The lowest band of a two-dimensional electron in a stepped magnetic field

H = −∂²/∂x² + (−i∂/∂y − A(x))² + V(x) acts in the continuum plane. The field B = A′ is 1 for x < 0, 0 for 0 < x < 1 and 1 for x > 1, and A(0) = 0. V is 0.5 for 0 < x < 1, and otherwise 0. Enclose E, the bottom of the spectrum.

Bounds are rounded outwards (lower ones down, upper ones up), and the least values of G and the parabolas' minima are rounded down. Gaps come from the printed numbers.

Here A = x, 0 and x − 1 in turn. For ψ = e^(iky)f(x), the potential for f is (A − k)² + V, with lowest level E(k). The commutator of the two velocities gives H ≥ B + V ≥ 0.5. Keeping some kinetic energy, H ≥ −0.19∂²/∂x² + 0.9B + V, a potential with steps 0.9, 0.5 and 0.9 whose spectrum starts above 0.772.

From above, take f = 6 + x − x² on −2 < x < 3, and 0 elsewhere.
x | ∫f² | ∫f′² | ∫Af² | ∫A²f²
−2 to 0 | 496/15 | 62/3 | −292/15 | 1808/105
0 to 1 | 1141/30 | 1/3 | 0 | 0
1 to 3 | 496/15 | 62/3 | 292/15 | 1808/105
The best k is ⟨A⟩ = 0, with energy 0.4000 + 0.3306 − 0 + 0.1826 (the last from V), so E ≤ 0.914.

At k = 0, for any continuous F, expanding ∫(f′ + Ff)² ≥ 0 bounds E(k) by the least of G = F′ − F² + A² + V.
x | F | G | least
below −1 | −0.16 + 0.9x | 0.8744 + 0.288x + 0.19x² | 0.776
−1 to −0.75 | −0.14 + 0.92x | 0.9004 + 0.2576x + 0.1536x² | 0.792
−0.75 to −0.5 | −0.14 + 0.92x | 0.9004 + 0.2576x + 0.1536x² | 0.793
−0.5 to −0.25 | −0.16 + 0.88x | 0.8544 + 0.2816x + 0.2256x² | 0.770
−0.25 to 0 | −0.16 + 0.88x | 0.8544 + 0.2816x + 0.2256x² | 0.798
0 to 0.25 | −0.16 + 0.32x | 0.7944 + 0.1024x − 0.1024x² | 0.794
0.25 to 0.5 | −0.15 + 0.28x | 0.7575 + 0.084x − 0.0784x² | 0.773
0.5 to 0.75 | −0.15 + 0.28x | 0.7575 + 0.084x − 0.0784x² | 0.776
0.75 to 1 | −0.18 + 0.32x | 0.7876 + 0.1152x − 0.1024x² | 0.800
1 to 1.25 | −0.7 + 0.84x | 1.35 − 0.824x + 0.2944x² | 0.780
1.25 to 1.5 | −0.7 + 0.84x | 1.35 − 0.824x + 0.2944x² | 0.773
1.5 to 1.75 | −0.7 + 0.84x | 1.35 − 0.824x + 0.2944x² | 0.776
1.75 to 2 | −0.7 + 0.84x | 1.35 − 0.824x + 0.2944x² | 0.809
above 2 | −1.02 + x | 0.9596 + 0.04x | 1.039
So E(0) ≥ 0.770, against an uncertified estimate of 0.809. That is weaker than the commutator bound.

Outside −2.5 ≤ k ≤ 2.5, |A − k| ≥ 2.5 for 0 ≤ x ≤ 1. Any zero of A − k then has 2.5 magnetic lengths of uniform field on each side. Cut out with Neumann ends, that oscillator starts above 0.98|B|, and the potential is higher everywhere else, so E(k) ≥ 0.98. In between, E(k) − k² is a minimum of functions linear in k, so it's concave and lies above its chords. Fine step potentials bound E(k) at each node:
k | E(k) ≥ | parabola below E back to the last node (rounded) | its minimum
−2.5 | 0.999 | – | –
−1.8 | 0.996 | k² + 4.295714k + 5.488286 | 0.874 at −2.15
−1.2 | 0.971 | k² + 2.9583k + 3.0810 | 0.893 at −1.48
−0.8 | 0.919 | k² + 1.8700k + 1.7750 | 0.900 at −0.94
−0.5 | 0.863 | k² + 1.1133k + 1.1697 | 0.859 at −0.56
−0.2 | 0.819 | k² + 0.5533k + 0.8897 | 0.813 at −0.28
−0.08 | 0.810 | k² + 0.2050k + 0.8200 | 0.809 at −0.10
0 | 0.809 | k² + 0.0675k + 0.8090 | 0.807 at −0.034
0.08 | 0.810 | k² − 0.0675k + 0.8090 | 0.807 at 0.034
0.2 | 0.819 | k² − 0.2050k + 0.8200 | 0.809 at 0.10
0.5 | 0.863 | k² − 0.5533k + 0.8897 | 0.813 at 0.28
0.8 | 0.919 | k² − 1.1133k + 1.1697 | 0.859 at 0.56
1.2 | 0.971 | k² − 1.8700k + 1.7750 | 0.900 at 0.94
1.8 | 0.996 | k² − 2.9583k + 3.0810 | 0.893 at 1.48
2.5 | 0.999 | k² − 4.295714k + 5.488286 | 0.874 at 2.15
The weakest stretch, −0.08 to 0, gives E ≥ 0.807.

Finite elements at k = 0 give E ≤ 0.809309. Adding nodes where the bound is weakest, with each E(k) bounded to five places:
nodes | weakest k | lower | gap/max abs(B) | seconds
2 | 0.00 | −5.3 | 6.1 | 0.8
4 | 1.21 | −0.7 | 1.5 | 1
7 | −1.84 | 0.56 | 0.25 | 2
11 | −0.77 | 0.788 | 0.021 | 3
16 | 0.03 | 0.80836 | 9.5e-4 | 5
19 | −0.004 | 0.809242 | 6.7e-5 | 5
With 19 nodes, the parabolas stay above the unrounded upper bound outside [−0.03, 0.03], so any minimizing k lies there.

At k = 0, ⟨x⟩ ≈ 0.50, ⟨(A − k)²⟩ ≈ 0.272 and E″ ≈ 0.50, and the regions hold 0.2989, 0.4022 and 0.2989 of the state (uncertified). The band dips at least 0.190 below the bulk Landau level 1.